Limits on short-range order in an alloy on the breathing kagome lattice

The infinite breathing kagome lattice has sites (0,0), (2,0), (0,2), repeated with periods (5,0) and (0,5), with metric R² = x² + xy + y². A fraction θ of the sites hold solute atoms (n = 1), and the rest host atoms (n = 0). Each symmetry class of pairs has a mean P = ⟨nᵢnⱼ⟩ and a Warren–Cowley parameter α = (P − θ²)/(θ − θ²).

class | R² | example | pairs per site
1 | 4 | (0,0) to (2,0) | 1
2 | 9 | (−3,0) to (0,0) | 1
4 | 25 | (0,0) to (5,0) | 2

Bound α₄ from both sides, over all arrangements with (θ, α₁, α₂) = (1/3, 0.8, 0.7), (1/5, 0.15, 0.8), (1/6, −0.15, −0.2), (1/4, −0.3, 0.15) or (1/2, −0.25, 0.05).

An inequality that holds in every state of a small cluster can be averaged over all the cluster's symmetry images. That makes it a linear constraint on the moments (θ, P₁, P₂, P₄) in any configuration, periodic or not. Below, a, b, c, … are the values on a cluster's sites, in order, and brackets give the classes of their pairs. Coexisting domains of periodic structures attain any weighted mean of their moments.

For (1/3, 0.8, 0.7), P = (1 + 2α)/9.
Trivially P₁ ≥ 0, so α₁ ≥ −1/2. Let I be solute atoms only where x ≡ 2 mod 5 (3-site cell), with moments (1/3, 0, 0, 1/3). Pure I attains it.
On the pair a (0,0), b (2,0) [in class 1], L₁ = ⟨b(1−a)⟩ = θ − P₁ ≥ 0.
P₁ = θ − L₁ ≤ 1/3, so α₁ ≤ 1. Let II be the pure host, with moments (0, 0, 0, 0). Let III be the pure solute, with moments (1, 1, 1, 1). The mixture (2/3) II + (1/3) III attains it.

Now fix α₁ = 0.8, so that P₁ = 13/45.
Trivially P₂ ≥ 0, so α₂ ≥ −1/2. Let IV be solute atoms only where x − y ≡ 0, 2, 13 mod 15 (9-site cell), with moments (1/3, 1/3, 0, 0). The mixture (2/15) I + (13/15) IV attains it.
On (−3,0), (0,0) [in class 2], L₂ = ⟨a(1−b)⟩ = θ − P₂ ≥ 0.
P₂ = θ − L₂ ≤ 1/3, so α₂ ≤ 1. Let V be solute atoms only where x − y ≡ 0 mod 3 (9-site cell), with moments (1/3, 0, 1/3, 0). The mixture (26/45) II + (2/15) V + (13/45) III attains it.

Now fix α₂ = 0.7, so that P₁ = 13/45 and P₂ = 4/15.
On the straight row a (−3,0), b (0,0), c (2,0) [bc in class 1; ab in 2; ac in 4], the integer N = a−b+c has ⟨N⟩ = θ and ⟨N²⟩ = 3θ − 2P₁ − 2P₂ + 2P₄, so N(N−1) ≥ 0 gives L₃ = θ − P₁ − P₂ + P₄ ≥ 0.
P₄ = P₁ + P₂ + L₃ − θ ≥ 2/9, so α₄ ≥ 1/2. Let VI be solute atoms only at (0,0), (2,0), (0,2), (5,2), (2,5), (5,5), with periods (10,0), (0,10) (12-site cell), with moments (1/2, 1/4, 1/4, 0). The mixture (8/15) II + (1/15) IV + (8/45) VI + (2/9) III attains it.
On the sites of L₃, (a+b−c)(a+b−c−1) ≥ 0 gives L₄ = θ − P₁ + P₂ − P₄ ≥ 0.
P₄ = θ − P₁ + P₂ − L₄ ≤ 14/45, so α₄ ≤ 9/10. Let VII be host atoms only where x + y ≡ 0 mod 5 (3-site cell), with moments (2/3, 1/3, 1/3, 2/3). The mixture (26/45) II + (1/15) IV + (2/15) VII + (2/9) III attains it. These bounds on α₄ span 27% of a lone pair's range, −1/2 to 1. They rule out α₄ = 0.

For (1/5, 0.15, 0.8), P = (1 + 4α)/25, so P₁ = 8/125 and P₂ = 21/125.
P₄ = P₁ + P₂ + L₃ − θ ≥ 4/125, so α₄ ≥ −1/20. The mixture (66/125) II + (39/125) V + (16/125) VI + (4/125) III attains it.
On the sites of L₃, (b+c−a)(b+c−a−1) ≥ 0 gives L₅ = θ + P₁ − P₂ − P₄ ≥ 0.
P₄ = θ + P₁ − P₂ − L₅ ≤ 12/125, so α₄ ≤ 7/20. The mixture (14/25) II + (39/125) V + (12/125) VII + (4/125) III attains it. These bounds on α₄ span 32% of a lone pair's range, −1/4 to 1.

For (1/6, −0.15, −0.2), P = (1 + 5α)/36, so P₁ = 1/144 and P₂ = 0.
Trivially P₄ ≥ 0, so α₄ ≥ −1/5. Let VIII be solute atoms only where x − y ≡ 0, 7, 8 mod 15 (9-site cell), with moments (1/3, 0, 0, 0). The mixture (1/2) II + (23/48) VIII + (1/48) IV attains it.
P₄ = θ − P₁ + P₂ − L₄ ≤ 23/144, so α₄ ≤ 19/20. The mixture (1/2) II + (23/48) I + (1/48) IV attains it. These bounds on α₄ span 96% of a lone pair's range, −1/5 to 1.

For (1/4, −0.3, 0.15), P = (1 + 3α)/16, so P₁ = 1/160 and P₂ = 29/320.
Trivially P₄ ≥ 0, so α₄ ≥ −1/3. The mixture (21/80) II + (147/320) VIII + (81/320) V + (1/40) VI attains it.
P₄ = θ + P₁ − P₂ − L₅ ≤ 53/320, so α₄ ≤ 11/20. The mixture (43/160) II + (147/320) I + (81/320) V + (3/160) VII attains it. These bounds on α₄ span 66% of a lone pair's range, −1/3 to 1.

For (1/2, −0.25, 0.05), P = (1 + α)/4, so P₁ = 3/16 and P₂ = 21/80.
On a (0,0), b (2,0), c (5,0), d (7,0), e (0,2), f (5,2), g (0,5), k (2,5), l (0,7), add these lines, whose means follow the arrows:
  −2(a + b + c + d + e + f + g + k + l) → −18θ
  ab + ae + be + cd + cf + df + gk + gl + kl → 9P₁
  bc + eg + fk → 3P₂
  ac + ag + bd + dk + el + fl → 6P₄
Over 2⁹ states the least sum is −6, so L₆ = 2 − 6θ + 3P₁ + P₂ + 2P₄ ≥ 0.
P₄ = (6θ + L₆ − 2 − 3P₁ − P₂)/2 ≥ 7/80, so α₄ ≥ −13/20. Let IX be solute atoms only at (−3,0), (0,0), (0,2), (5,2), (−3,5), (0,5), with periods (10,0), (0,10) (12-site cell), with moments (1/2, 1/6, 1/3, 1/12). Let X be host atoms only where x − y ≡ 0, 7, 8 mod 15 (9-site cell), with moments (2/3, 1/3, 1/3, 1/3). The mixture (3/20) VIII + (9/20) IX + (1/4) VI + (3/20) X attains it.
P₄ = θ + P₁ − P₂ − L₅ ≤ 17/40, so α₄ ≤ 7/10. The mixture (1/16) II + (3/20) I + (9/40) V + (9/16) VII attains it. These bounds on α₄ span 68% of a lone pair's range, −1 to 1.

The searches whose results were kept took 0.2 s, with candidate clusters and inequalities already listed.